The equation of state of the t–J model on the square lattice

Spin-½ electrons move on an infinite two-dimensional lattice, and the operators c are projected so that no site is doubly occupied. The bond vectors, in the lattice basis, are (1,0), (0,1). Each site has four bonds.

  H = Σ_bonds [−t T_ij + J(S_i·S_j − (1/4) n_i n_j)],

with T_ij = Σ_σ (c†_iσ c_jσ + h.c.), n_i = n_i↑ + n_i↓ and S_i the spin at i. Here t = 1 and J = 0.2. Let e(n) be the ground-state energy per site at n electrons per site. What do bounds on it prove about the chemical potential, the charge gap at n = 1/2 and phase separation?

Bounds are rounded outwards (lower ones down, upper ones up), the lines' intercepts down and trial values Φ up; a tiny safety margin can shift even round values. Percentages come from the printed numbers.

Lower bounds come from Anderson's argument. In a symmetry-averaged state equivalent terms have equal means, so one cell of H − μ Σ n_i has the same mean as any cluster operator h with the same total coefficient for each type of term. That mean is at least the lowest level of h over all particle numbers. The coefficients are optimized on the sites 01 10 11 12 21, and then on 01 02 03 10 11 12 13 21 22 23, there with T_ij and S_i·S_j allowed on further pairs, in 16 s a point. Sites are named by position, so 10 is the site at (1,0). Upper bounds are from mean-field states or strips in matrix-product states of bond dimension up to 64. The gap between the two is given relative to the energy that the upper bound gains over uncorrelated sites, filled at random.

At n = 1/2, with sites numbered from 1 as listed, the coefficients on five sites, at μ = 0.38, round to
  h = −2(T_13 + T_23 + T_34 + T_35)/4 + 0.4(S_1·S_3 + S_2·S_3 + S_3·S_4 + S_3·S_5)/4 − 0.1(n_1 n_3 + n_2 n_3 + n_3 n_4 + n_3 n_5)/4 − 0.4(n_1 + n_2 + n_4 + n_5)/4 + 0.02 n_3.
With 0, 1, 2, … electrons the lowest levels are about 0.00, −1.04, −1.415, −1.414, −1.415, −0.63. The proved minimum gives e ≥ −1.4152 + 0.38 × 0.5 ≥ −1.226.

The table's other lower bounds, including all those on 10 sites, come from separate certificates that are not shown. Unless stated otherwise, what follows uses the better lower bound in each row. Each certificate holds at every density, as a line of slope μ below e(n).
n | lower bound, 5 sites | lower bound, 10 sites | upper bound | uncorrelated sites | gap | the better bound's line
1/5 | −0.801 | −0.724 | −0.573 | −0.004 | 27% | −0.173 − 2.756n
1/4 | −0.923 | −0.824 | −0.665 | −0.006 | 24% | −0.388 − 1.744n
1/3 | −1.108 | −0.949 | −0.780 | −0.011 | 22% | −0.529 − 1.26n
1/2 | −1.226 | −1.071 | −0.867 | −0.025 | 24% | −1.025 − 0.093n
2/3 | −1.104 | −0.983 | −0.773 | −0.044 | 29% | −1.714 + 1.096n
3/4 | −0.999 | −0.850 | −0.683 | −0.056 | 27% | −2.335 + 1.979n
4/5 | −0.921 | −0.748 | −0.600 | −0.064 | 28% | −2.459 + 2.138n
Exactly, e(0) = 0.

Since e is convex, its slopes on either side of n lie between those of any chords to a lower and a higher density. The best chords give:
  n = 1/5: μ ≥ (−0.724 − 0)/0.2 ≥ −3.62 and μ ≤ (−0.867 + 0.724)/0.3 ≤ −0.47
  n = 1/4: μ ≥ (−0.824 − 0)/0.25 ≥ −3.30 and μ ≤ (−0.867 + 0.824)/0.25 ≤ −0.17
  n = 1/3: μ ≥ (−0.949 + 0.573)/(2/15) ≥ −2.82 and μ ≤ (−0.867 + 0.949)/(1/6) ≤ 0.50
  n = 1/2: μ ≥ (−1.071 + 0.665)/0.25 ≥ −1.63 and μ ≤ (−0.683 + 1.071)/0.25 ≤ 1.56
  n = 2/3: μ ≥ (−0.983 + 0.780)/(1/3) ≥ −0.61 and μ ≤ (−0.600 + 0.983)/(2/15) ≤ 2.88
  n = 3/4: μ ≥ (−0.850 + 0.867)/0.25 ≥ 0.06 and μ ≤ (−0.600 + 0.850)/0.05 ≤ 5.00
  n = 4/5: μ ≥ (−0.748 + 0.867)/0.3 ≥ 0.39
The charge gap at n = 1/2, the jump of the slope, is at most 1.56 + 1.63 = 3.19. Chords cannot show that it is positive.

If two densities coexist, e is linear between them. That rules out these pairs, and any that enclose them:
  0 and 1/3: mixed with weights 2/5 and 3/5, they have energy at least −0.570, but e(1/5) ≤ −0.573;
  1/4 and 3/4: mixed with weights 1/2 and 1/2, they have energy at least −0.837, but e(1/2) ≤ −0.867.

At a given μ the density minimizes e − μn. A line a + sn and a trial value Φ of e − μn then require a + (s − μ)n ≤ Φ.
  At μ = −2 the state with n = 1/5 reaches −0.173, so n ≤ (−0.173 + 1.025)/(−0.093 + 2) ≤ 0.45.
  At μ = −1 the state with n = 1/3 reaches −0.446, so n ≥ (−0.446 + 0.173)/(−2.756 + 1) ≥ 0.15 and n ≤ (−0.446 + 1.714)/(1.096 + 1) ≤ 0.61.
  At μ = 0 the state with n = 1/2 reaches −0.867, so n ≥ (−0.867 + 0.388)/(−1.744) ≥ 0.27 and n ≤ (−0.867 + 2.335)/1.979 ≤ 0.75.
  At μ = 1 the state with n = 2/3 reaches −1.439, so n ≥ (−1.439 + 0.529)/(−1.26 − 1) ≥ 0.40 and n ≤ (−1.439 + 2.459)/(2.138 − 1) ≤ 0.90.